Stretching zero-point energy of difluoro(methyl)borane

Consider the 6 bonds of difluoro(methyl)borane (SMILES CB(F)F), leaving out all other motion: 1 is B–F (1.325 Å, a = 2.03 Å⁻¹); 2 is C–B (1.562 Å, a = 1.64 Å⁻¹); 3 is B–F (1.326 Å, a = 2.05 Å⁻¹); 4 is C–H (1.099 Å, a = 1.92 Å⁻¹); 5 is C–H (1.104 Å, a = 1.92 Å⁻¹); 6 is C–H (1.103 Å, a = 1.92 Å⁻¹). With Δrᵢ a bond's extension and aᵢ its Morse parameter, let xᵢ = aᵢΔrᵢ ∈ ℝ, pᵢ = −i∂/∂xᵢ and yᵢ = 1 − exp(−xᵢ). Wilson's kinetic matrix and B3LYP/def2-SVP force constants, rounded and without couplings under 0.4%, give symmetric matrices g and f. In cm⁻¹, H = p·gp + y·fy, with

p·gp = 9.97p₁² + 7.9p₂² + 10.2p₃² + 66.8(p₄² + p₅² + p₆²) − 5.5(p₁p₂ + p₁p₃) − 5.4p₂p₃ − 3.5p₂p₄ − 3p₂p₅ − 3.1p₂p₆ − 3.3p₄p₅ − 3.4p₄p₆ − 2.9p₅p₆,
y·fy = 42700y₁² + 38700y₂² + 41700y₃² + 36900y₄² + 35800y₅² + 36000y₆² + 4600y₁y₂ + 9100y₁y₃ + 4900y₂y₃ + 530y₂y₅ + 450y₂y₆.

Bound its lowest eigenvalue E. All claims are about this model, not about experiment.

Bounds, including any figure marked "at least", are rounded outwards (lower ones down, upper ones up); within lower bounds, ε and d·η/2 are rounded up, and the bonds' energies down. The percentages below come from the printed numbers.

Uncoupled, each bond would be a Morse oscillator with energy √(gᵢᵢfᵢᵢ) − gᵢᵢ/4, in all 649.979 + 550.954 + 649.631 + 1553.306 + 1529.728 + 1534.042 = 6467.640. Since |2gᵢⱼpᵢpⱼ| ≤ ε(gᵢᵢpᵢ² + gⱼⱼpⱼ²) for ε = |gᵢⱼ|/√(gᵢᵢgⱼⱼ), and likewise for f, paying for the cross terms leaves the shares (0.417, 0.178, 0.426, 0.872, 0.887, 0.884) of the gᵢᵢ and (0.835, 0.867, 0.831, 1, 0.992, 0.993) of the fᵢᵢ. So E ≥ 383.97 + 216.86 + 386.95 + 1451.52 + 1435.78 + 1438.15 = 5313.23, and with one quantum in bond 2 the next level is at least 5744.84.

Completing a square with any vector field F(x) gives p·gp ≥ div F − F·g⁻¹F. Take F = N(y − η) for a matrix N with diagonal d, so that div F = Σdᵢ(1 − yᵢ), and put η = f⁻¹d/2. What remains is a quadratic form, and

E ≥ tr N − d·η/2 whenever f − Nᵀg⁻¹N ⪰ 0.

For N = diag(438.1, 273.3, 442.1, 1474.9, 1464.7, 1466.4) that matrix has the pivots 17200, 23900, 12400, 3320, 2210, 1.26, and E ≥ 5559.5 − 47.01. The choice N = √(gf) makes the matrix vanish. Its trace is half the sum of the harmonic frequencies 821.6, 1339.5, 1390.5, 3035.7, 3130.5, 3169.2, which before their rounding is at least 6443.51. It has d = (627.48, 522.96, 627.55, 1569.41, 1545.91, 1550.20) and η = (0.00635, 0.00570, 0.00650, 0.0213, 0.0215, 0.0215), whose unrounded values give d·η/2 ≤ 55.53.

From above, take the product of exp(−bᵢ(1 − mᵢ)xᵢ + bᵢyᵢ), with b = (65.44, 69.99, 63.94, 23.5, 23.15, 23.21) and means ⟨y⟩ = m = (0.0066, 0.00605, 0.00674, 0.0213, 0.0216, 0.0215). Its energy is 3205.99 (kinetic) + 3206.54 (variances) + 56.17 (m·fm). Ritz's method multiplies it by polynomials in y. Each distance below is to the best opposite bound, 6387.98 or 6388.26, relative to the anharmonic correction 55.53.

method | bound | distance | time
N diagonal | ≥ 5512.49 | 1580% | 30 ms
N on bonds that meet (24 entries) | ≥ 6386.6 | 3.0% | 50 ms
N full (36 entries) | ≥ 6387.98 | 0.50% | 30 ms
degree 0 (1 function) | ≤ 6468.7 | 145% | 40 ms
degree 2 (28 functions) | ≤ 6395.1 | 13% | 40 ms
degree 4 (210 functions) | ≤ 6388.92 | 1.7% | 60 ms
degree 6 (924 functions) | ≤ 6388.32 | 0.61% | 80 ms
degree 8 (3003 functions) | ≤ 6388.26 | 0.50% | 200 ms

Temple's inequality cannot start, since 5744.84 is 643 below the trial energy. So 6387.98 ≤ E ≤ 6388.26 for difluoro(methyl)borane, and the uncoupled value is too high by at least 79.

Forcing some entries of N to zero, and maximizing its trace again, shows what the 5 kinds of pair with the largest |NᵢⱼNⱼᵢ| are worth; the loss is the fall in the lower bound. Couplings are relative to the geometric mean of the diagonal, and the correlation of the y's is the Ritz state's.

pairs | bonds | in g | in f | correlation | loss
(1,2) | B–F, C–B | −0.310 | 0.057 | −0.196 | 180
(2,3) | C–B, B–F | −0.301 | 0.061 | −0.194 | 170
(1,3) | B–F, B–F | −0.273 | 0.108 | −0.201 | 130
(2,4) | C–B, C–H | −0.076 | 0 | −0.035 | 42
(2,6) | C–B, C–H | −0.067 | 0.006 | −0.034 | 30

For other masses, recalculate the full N, and the Ritz value at degree 8 with b and m adapted to the new g. A deuteron on bond 4 makes g₄₄ = 35.99 and 5976.72 ≤ E ≤ 5976.99. A deuteron on bond 5 makes g₅₅ = 35.99 and 5983.25 ≤ E ≤ 5983.52. A deuteron on bond 6 makes g₆₆ = 35.99 and 5982.05 ≤ E ≤ 5982.32. In this model deuterium therefore prefers bond 4 (C–H), by at least 5.0 cm⁻¹.

Gaps and ratios use the printed bounds unless stated. Intermediate decimals and uncertified values are each rounded from full precision. The final lower bound is that of the full N, kept to eight decimals.